Conditions for an energy difference from 2-RDM bounds: 6 electrons in 6 orbitals of vinyl chloride with its C2–H6 bond stretched to 1.70 Å

Vinyl chloride (C₂H₃Cl, SMILES C=CCl, with its heavy atoms numbered from the left), with its C2–H6 bond stretched from 1.08 to 1.70 Å. Bond lengths in Å: C1–C2 1.32; C2–Cl 1.72. We keep 6 electrons in 6 atom-centred combinations of RHF/6-31G orbitals, and freeze the other 26. They are 1 = sp(C2→Cl), 2 = sp(Cl→C2), 3 = sp(C2→H6), 4 = s(H6), 5 = p(C1), 6 = p(C2).

H = Σ h_pq E_pq + ½ Σ (pq|rs)(E_pq E_rs − δ_qr E_ps), where E_pq = a_p†a_q + b_p†b_q, and a and b annihilate up and down electrons. Our bounds are for this finite model, defined by these rounded integrals, with h_pq = h_qp, (pq|rs) = (qp|rs) = (rs|pq) and all others zero. Repulsion integrals under 2 were replaced by their mean field. All energies are in millihartree.
h11 = −2702, h22 = −2117, h33 = −2589, h44 = −1781, h55 = −1719, h66 = −2442, h12 = −415, h13 = −128, h14 = −4, h23 = −66, h24 = −9, h34 = −133, h56 = −118
(11|11) = 781, (11|22) = 427, (11|33) = 591, (11|44) = 277, (11|55) = 315, (11|66) = 604, (22|22) = 645, (22|33) = 314, (22|44) = 199, (22|55) = 213, (22|66) = 330, (33|33) = 722, (33|44) = 368, (33|55) = 302, (33|66) = 579, (44|44) = 685, (44|55) = 192, (44|66) = 287, (55|55) = 603, (55|66) = 330, (66|66) = 625
(12|12) = 13, (13|13) = 53, (14|14) = 2, (16|16) = 60, (23|23) = 3, (26|26) = 2, (34|34) = 9, (35|35) = 2, (36|36) = 61, (46|46) = 2, (56|56) = 5
(11|12) = 22, (11|13) = 23, (11|14) = 10, (11|23) = 6, (11|24) = −3, (11|34) = −22, (11|56) = −16, (22|12) = 25, (22|13) = 19, (22|14) = 6, (22|23) = −16, (22|24) = −7, (22|34) = −6, (22|56) = −7, (33|12) = −2, (33|13) = 20, (33|23) = 18, (33|34) = −11, (33|56) = −14, (44|12) = 2, (44|13) = 7, (44|14) = −9, (44|23) = 9, (44|24) = 5, (44|34) = −3, (44|56) = −2, (55|13) = −25, (55|14) = 6, (55|23) = 7, (55|24) = −3, (55|34) = −5, (55|56) = −8, (66|12) = 4, (66|13) = 8, (66|14) = 6, (66|23) = 12, (66|34) = −16, (66|56) = −10
(12|13) = 5, (13|14) = −4, (13|23) = −3, (13|56) = −4, (15|16) = −5, (15|36) = −4, (16|25) = 2, (16|26) = 2, (16|35) = −4, (16|36) = 26, (26|36) = 3, (35|36) = −5

Let Δ be the energy of the lowest doublet with 5 electrons less that of the lowest singlet with 6, which is an ionization energy within these orbitals. The difference of two lower bounds only estimates Δ. A rigorous window takes each lower bound against the other state's upper bound, so its width is the sum of the two gaps. Which conditions narrow it? The variational 2-RDM (two-electron reduced density matrix) lower bound, or bootstrap, is a semidefinite program. Its unknowns are the one- and two-body moments (expectation values), and it minimizes ⟨H⟩ under conditions that the true state meets. The moments that it finds, the minimizer, need not be those of any state. They can be taken real, and averaged over spin rotations and the changes of orbitals' signs that leave H unchanged. For an open shell, averaging over rotations makes the program smaller but the bound weaker. We start with the sum rules ⟨N⟩ = 6, ⟨E_pq N⟩ = 6⟨E_pq⟩ and ⟨S²⟩ = 0 for the singlet, or ⟨N⟩ = 5, ⟨E_pq N⟩ = 5⟨E_pq⟩ and ⟨S²⟩ = ¾ for the doublet, and with ⟨O†O⟩ ≥ 0 for every O that removes two electrons (the P condition), adds two (Q) or moves one (G). At each step we try further conditions, going on to larger ones, up to a limit, if none gains much. We shortlist them by their results, and from that list keep for both states the cheapest that narrows the window at least nine tenths as much as the best. Where a cost differs between the states we give the larger.

For orbital 1, say, α1 = a1†a1, β1 = b1†b1, α1′ = 1 − α1, n1 = E11, q1 = n1 − 1, S1 is its spin, and s1 projects on single occupation. Numbers are computed in floating point unless they are called proved. Proved bounds are rounded outwards. Unproved energies and gains can be off by 1 in their last digit, as we round them so that they add up. Working uses the printed numbers, an expectation value given without working uses the unrounded moments, and a 0 may be a small number rounded.

The upper bounds come from trial states. Their main configurations are given as the number of electrons in each orbital, with their weights rounded down.
With 6 electrons, the lowest singlet eigenvector is at −9218.086, with 111111 27.7%, 021111 12.7%, 201111 7.2%, 112011 6.9%, 111102 6.2%, 111120 5.5%.
With 5 electrons, the lowest doublet eigenvector is at −8792.276, with 111101 18.4%, 111110 18.2%, 112010 10.4%, 201110 7.7%, 112001 7.2%, 021101 6.6%.
They put Δ at 425.810.

Step 1. P, Q and G leave gaps of 6.352 and 8.692. So the difference of the two lower bounds has an error of −2.340, and the window on Δ has width 15.044.

We look at the singlet. We show a few of the moments, rounded, in units of 10⁻⁴. We mostly pick ones that differ a lot from the trial state's, or that a test below depends on.
moment | meaning | trial state | minimizer
S2·S5 | spin correlation of sp(Cl→C2) and p(C1) | 184 | 238
S3·S5 | spin correlation of sp(C2→H6) and p(C1) | −423 | −500
S3·S6 | spin correlation of sp(C2→H6) and p(C2) | 377 | 484
S4·S5 | spin correlation of s(H6) and p(C1) | 375 | 464
S5·S6 | spin correlation of p(C1) and p(C2) | −5152 | −5253
E31 | an electron from sp(C2→Cl) to sp(C2→H6) | 1118 | 1124
E31² | a pair from sp(C2→Cl) to sp(C2→H6) | 10 | −94
Against the trial state, the minimizer changes the terms of H that move no electrons by −10.33. Among the others, it saves most on moving an electron from sp(C2→Cl) to sp(C2→H6) (−0.80), then a pair from sp(C2→Cl) to sp(C2→H6) (−0.55), then two electrons from sp(C2→Cl) and sp(C2→H6) to p(C1) and p(C2) (−0.39).

To find the numbered tests, we scan thousands of simple inequalities at the minimizer, and pick a few that it breaks, favouring short ones with a large estimated gain.

Erdahl's T1 condition is ⟨O†O + OO†⟩ ≥ 0 for any sum O of products of three annihilators. The three-body terms cancel.
(1) This tests the amplitude for moving two electrons from sp(C2→H6) and p(C1) to s(H6) and p(C2) with the T1 operators u = b3a5a6, v = a3a5b6 and w = a4a6b6, writing (u,v) for ⟨u†v + vu†⟩.
(u,u) = ⟨β3α5α6 + β3′α5′α6′⟩ = ⟨1 − β3 − α5 − α6 + β3α5 + β3α6 + α5α6⟩ = 10000 − 5343 − 4912 − 5079 + 2853 + 2487 + 7 = 13
(v,v) = ⟨α3α5β6 + α3′α5′β6′⟩ = ⟨1 − α3 − α5 − β6 + α3α5 + α3β6 + α5β6⟩ = 10000 − 5343 − 4912 − 5079 + 2519 + 2487 + 3509 = 3181
(w,w) = ⟨α4α6β6 + α4′α6′β6′⟩ = ⟨1 − α4 − α6 − β6 + α4α6 + α4β6 + α6β6⟩ = 10000 − 4715 − 5079 − 5079 + 2295 + 2617 + 1566 = 1605
(u,v) = ⟨−a3†b6†b3a6⟩ = 323
(u,w) = ⟨a4†b6†b3a5⟩ = 138
(v,w) = ⟨a4†a6†a5a3⟩ = 2172
For O = 3u − v + w, (O,O) = 9(13) + 3181 + 1605 − 6(323) + 6(138) − 2(2172) = −551, which is impossible. The trial state gives 137. Mixing in 551/688 ≈ 80% of the trial state would repair it, so alone it can close at most that much of the gap.

We look at the doublet.
moment | meaning | trial state | minimizer
s6 | p(C2) singly occupied | 4753 | 4964
q5q6 | excess electrons in p(C1) times excess electrons in p(C2) | 0 | −152
S3·S6 | spin correlation of sp(C2→H6) and p(C2) | 284 | 597
S4·S5 | spin correlation of s(H6) and p(C1) | −113 | −443
E31 | an electron from sp(C2→Cl) to sp(C2→H6) | 765 | 835
Against the trial state, the minimizer changes the terms of H that move no electrons by −13.07. Among the others, it saves most on moving an electron from sp(C2→Cl) to sp(C2→H6) (−2.26), then two electrons from sp(C2→Cl) and sp(C2→H6) to p(C2) (−1.08), then a pair from sp(C2→Cl) to p(C2) (−0.80).

(2) X = −q5 − q6, or 2 less the electrons in p(C1) and p(C2), takes integer values, so X² ≥ X.
⟨X⟩ = ⟨−q5 − q6⟩ = −(−4729) − (−4902) = 9631
⟨X²⟩ = ⟨2 − s5 − s6 + 2 q5q6⟩ = 20000 − 5263 − 4964 + 2(−152) = 9469
⟨½X(X − 1)⟩ = ½(9469) − ½(9631) = −81, which is impossible. The trial state gives 18.3.

(3) This tests the amplitude for moving an electron from p(C1) to p(C2) with the T1 operators u = a5b5a6 and v = a5a6b6.
(u,u) = ⟨α5β5α6 + α5′β5′α6′⟩ = ⟨1 − α5 − β5 − α6 + α5β5 + α5α6 + β5α6⟩ = 10000 − 2635 − 2635 − 2549 + 4 + 4 + 105 = 2294
(v,v) = ⟨α5α6β6 + α5′α6′β6′⟩ = ⟨1 − α5 − α6 − β6 + α5α6 + α5β6 + α6β6⟩ = 10000 − 2635 − 2549 − 2549 + 4 + 105 + 67 = 2443
(u,v) = ⟨b6†b5 − b6†b5α5 − b6†b5α6⟩ = 2493 − 19 − 34 = 2440
For O = u − v, (O,O) = 2294 + 2443 − 2(2440) = −143, which is impossible. The trial state gives 65. So alone it can close at most 143/208 ≈ 69% of the gap.

T2 is like T1, but for products of a creator followed by two annihilators. Braces limit O to some orbitals. Three sets in braces give the orbitals for each of O's three factors. Doublet or quartet limits O to that spin. We can ask that a few orbitals have a positive reduced density matrix, with only the electron numbers and spins that the other orbitals can complete. Its higher moments are new unknowns, shared with any other condition on those orbitals.
A condition's cost is its number of Lagrange multipliers: one for an equation or inequality, and r(r + 1)/2 for each spin block with r rows, which makes 2034 for P, Q and G. Its gain is the rise in the bound when we add it and solve again.
To search for good orbitals for a type of condition, we estimate the gains of many choices for one state, solve with up to three of the most promising, and list the best for that state. Other candidates may just take the orbitals of a numbered test. In all we solve with 16 conditions, and list 10.
condition | cost | singlet's gain | doublet's gain | error | width
(1) alone | 1 | 0.504 | 0.000 | −2.844 | 14.540
(3) alone | 1 | 0.008 | 0.577 | −1.771 | 14.459
(1) with any coefficients | 6 | 0.537 | 0.000 | −2.877 | 14.507
density matrix of {5,6} | 15 | 0.043 | 0.602 | −1.781 | 14.399
(2) for every choice of orbitals | 15 | 0.000 | 0.420 | −1.920 | 14.624
quartet T2 on {1,2,3,4} | 300 | 1.059 | 0.868 | −2.531 | 13.117
density matrices of {1,2,3}, {1,2,6} and {3,4,6} | 315 | 1.086 | 2.214 | −1.212 | 11.744
T2 on {3,5,6} | 423 | 0.280 | 0.000 | −2.620 | 14.764
T2 on {1,2,3} | 423 | 0.122 | 0.419 | −2.043 | 14.503
doublet T1 on {4,6}{1,3,5}{1,3,4,5,6} | 465 | 1.664 | 2.242 | −1.762 | 11.138
We keep doublet T1 on {4,6}{1,3,5}{1,3,4,5,6}, and the gaps become 4.688 and 6.450.

Step 2. The doublet has the larger gap.
moment | meaning | trial state | minimizer
s2 | sp(Cl→C2) singly occupied | 5864 | 5946
S1·S6 | spin correlation of sp(C2→Cl) and p(C2) | 129 | 262
S4·S6 | spin correlation of s(H6) and p(C2) | −323 | −494
E31 | an electron from sp(C2→Cl) to sp(C2→H6) | 765 | 826
E21n2 | an electron from sp(C2→Cl) to sp(Cl→C2), times electrons in sp(Cl→C2) | 4779 | 4748

The negative eigenvalues of the whole T1 matrix, over spin orbitals, add up to −820 in those units, with most weight on products of the orbitals 126 (13%), 123 (8%), 346 (5%) and 125 (5%). Those of T2 add up to −4699, led by 6†12 (3%), 1†12 (3%), 2†12 (3%) and 4†34 (2%).

(4) This tests the amplitude for moving an electron from sp(C2→Cl) to sp(Cl→C2) with the T1 operators u = a1a2b2, v = a1b1a2 and w = a2a6b6.
(u,u) = ⟨α1α2β2 + α1′α2′β2′⟩ = ⟨1 − α1 − α2 − β2 + α1α2 + α1β2 + α2β2⟩ = 27
(v,v) = ⟨α1β1α2 + α1′β1′α2′⟩ = ⟨1 − α1 − β1 − α2 + α1β1 + α1α2 + β1α2⟩ = 43
(w,w) = ⟨α2α6β6 + α2′α6′β6′⟩ = ⟨1 − α2 − α6 − β6 + α2α6 + α2β6 + α6β6⟩ = 2749
(u,v) = ⟨b2†b1 − b2†b1α1 − b2†b1α2⟩ = 27
(u,w) = ⟨−a6†b6†b2a1⟩ = 139
(v,w) = ⟨a6†b6†b1a1⟩ = −119
For O = 12u − 9v − w, (O,O) = 144(27) + 81(43) + 2749 − 216(27) − 24(139) + 18(−119) = −1190, which is impossible. The trial state gives 1728.

We solve with 21 conditions, and list 11.
condition | cost | singlet's gain | doublet's gain | error | width
(4) with any coefficients | 6 | 0.000 | 0.026 | −1.736 | 11.112
T1 on {1,2,6} | 37 | 0.000 | 0.038 | −1.724 | 11.100
T2 on {1,2} | 39 | 0.000 | 0.000 | −1.762 | 11.138
doublet T1 on {1,2}{1,2,6}{2,3,6} | 136 | 0.375 | 0.718 | −1.419 | 10.045
quartet T2 on {1,2,3}†{1,3,4}{2,3,4} | 171 | 0.457 | 0.471 | −1.748 | 10.210
T1 on {1,2,3,4} | 220 | 0.905 | 0.563 | −2.104 | 9.670
T1 on {1,2,3,6} | 220 | 0.621 | 0.934 | −1.449 | 9.583
T2 on {1,2,3} | 423 | 0.289 | 0.341 | −1.710 | 10.508
quartet T2 on {1,2,3,6}†{1,3,4,6}{2,3,4,6} | 820 | 0.898 | 1.059 | −1.601 | 9.181
density matrix of {1,2,3,4} | 860 | 1.678 | 2.452 | −0.988 | 7.008
T1 on {1,2,3,4,6} | 875 | 1.389 | 2.081 | −1.070 | 7.668
We keep the density matrix of {1,2,3,4}, and the gaps become 3.010 and 3.998.

Step 3. The doublet has the larger gap.
moment | meaning | trial state | minimizer
S1·S6 | spin correlation of sp(C2→Cl) and p(C2) | 129 | 208
S2·S5 | spin correlation of sp(Cl→C2) and p(C1) | −19 | 25
S4·S6 | spin correlation of s(H6) and p(C2) | −323 | −408
E31 | an electron from sp(C2→Cl) to sp(C2→H6) | 765 | 801
E63² | a pair from sp(C2→H6) to p(C2) | −312 | −457

We solve with 17 conditions, and list 9.
condition | cost | singlet's gain | doublet's gain | error | width
T2 on {1,2,3,4}†{5,6}{5,6} | 146 | 0.661 | 0.071 | −1.578 | 6.276
quartet T2 on {1,3,4,6}†{1,2,3}{2,3,6} | 300 | 0.020 | 0.091 | −0.917 | 6.897
doublet T1 on {1,6}{1,2,5}{1,2,3,5} | 351 | 0.582 | 0.271 | −1.299 | 6.155
density matrices of {1,2,5}, {1,2,6}, {1,3,5} and {3,5,6} | 420 | 0.438 | 0.640 | −0.786 | 5.930
T2 on {1,2,6} | 423 | 0.000 | 0.050 | −0.938 | 6.958
density matrix of {2,3,4,6} | 860 | 0.513 | 1.701 | +0.200 | 4.794
density matrices of {1,2,3,6} and {2,3,4,6} | 1720 | 2.225 | 2.792 | −0.421 | 1.991
T2 on {1,2,3,4,5,6}†{3,4}{4,5,6} | 2676 | 0.362 | 0.130 | −1.220 | 6.516
all of T1 | 2695 | 1.904 | 1.812 | −1.080 | 3.292
We keep the density matrices of {1,2,3,6} and {2,3,4,6}, and the gaps become 0.785 and 1.206.

Step 4. The doublet has the larger gap.
moment | meaning | trial state | minimizer
S3·S5 | spin correlation of sp(C2→H6) and p(C1) | 106 | 186
S4·S5 | spin correlation of s(H6) and p(C1) | −113 | −201
S5·S6 | spin correlation of p(C1) and p(C2) | 0 | −63
E31 | an electron from sp(C2→Cl) to sp(C2→H6) | 765 | 789
E65 | an electron from p(C1) to p(C2) | 4937 | 4980

T2′ extends T2 by letting each of its two squares add its own single annihilators, on any of the same orbitals, to O.
We solve with 16 conditions, and list 9.
condition | cost | singlet's gain | doublet's gain | error | width
density matrices of {2,5,6}, {3,5,6} and {4,5,6} | 315 | 0.114 | 0.205 | −0.330 | 1.672
density matrices of {1,5,6}, {2,5,6}, {3,5,6} and {4,5,6} | 420 | 0.114 | 0.205 | −0.330 | 1.672
T2 on {3,5,6}†{5,6}{3,4,6} | 681 | 0.058 | 0.176 | −0.303 | 1.757
T1 on {2,3,4,5,6} | 875 | 0.154 | 0.136 | −0.439 | 1.701
T2 on {3,4,5,6} | 2380 | 0.105 | 0.187 | −0.339 | 1.699
doublet T1 | 2485 | 0.352 | 0.431 | −0.342 | 1.208
all of T1 | 2695 | 0.352 | 0.431 | −0.342 | 1.208
T2 on {2,3,5,6}†{1,5,6}{2,3,4,5,6} | 6636 | 0.248 | 0.311 | −0.358 | 1.432
T2′ on {1,3,4,5,6}†{3,5,6}{1,4,5,6} | 7140 | 0.460 | 0.535 | −0.346 | 0.996
We keep T2′ on {1,3,4,5,6}†{3,5,6}{1,4,5,6}, and the gaps become 0.325 and 0.671.

For comparison, P, Q and G would leave 1.322 and 2.894 with all of T1 at a cost of 2695, or 0.192 and 0.299 with all of T2′ at a cost of 30201.

For the member of the multiplet with Sz = S, which S₊ annihilates, instead of the average over rotations, P, Q and G alone would cost 5772 and leave an energy gap of 3.899 for the doublet.

For the conditions that we kept, the Lagrange multipliers write H as a constant plus terms with nonnegative expectation values (a sum-of-squares certificate, too long to print). Rounding them and the trial states, checking in exact arithmetic and rounding the result outwards proves −9218.411 ≤ E(singlet) ≤ −9218.085 and −8792.948 ≤ E(doublet) ≤ −8792.276.
So 425.137 ≤ Δ ≤ 426.135.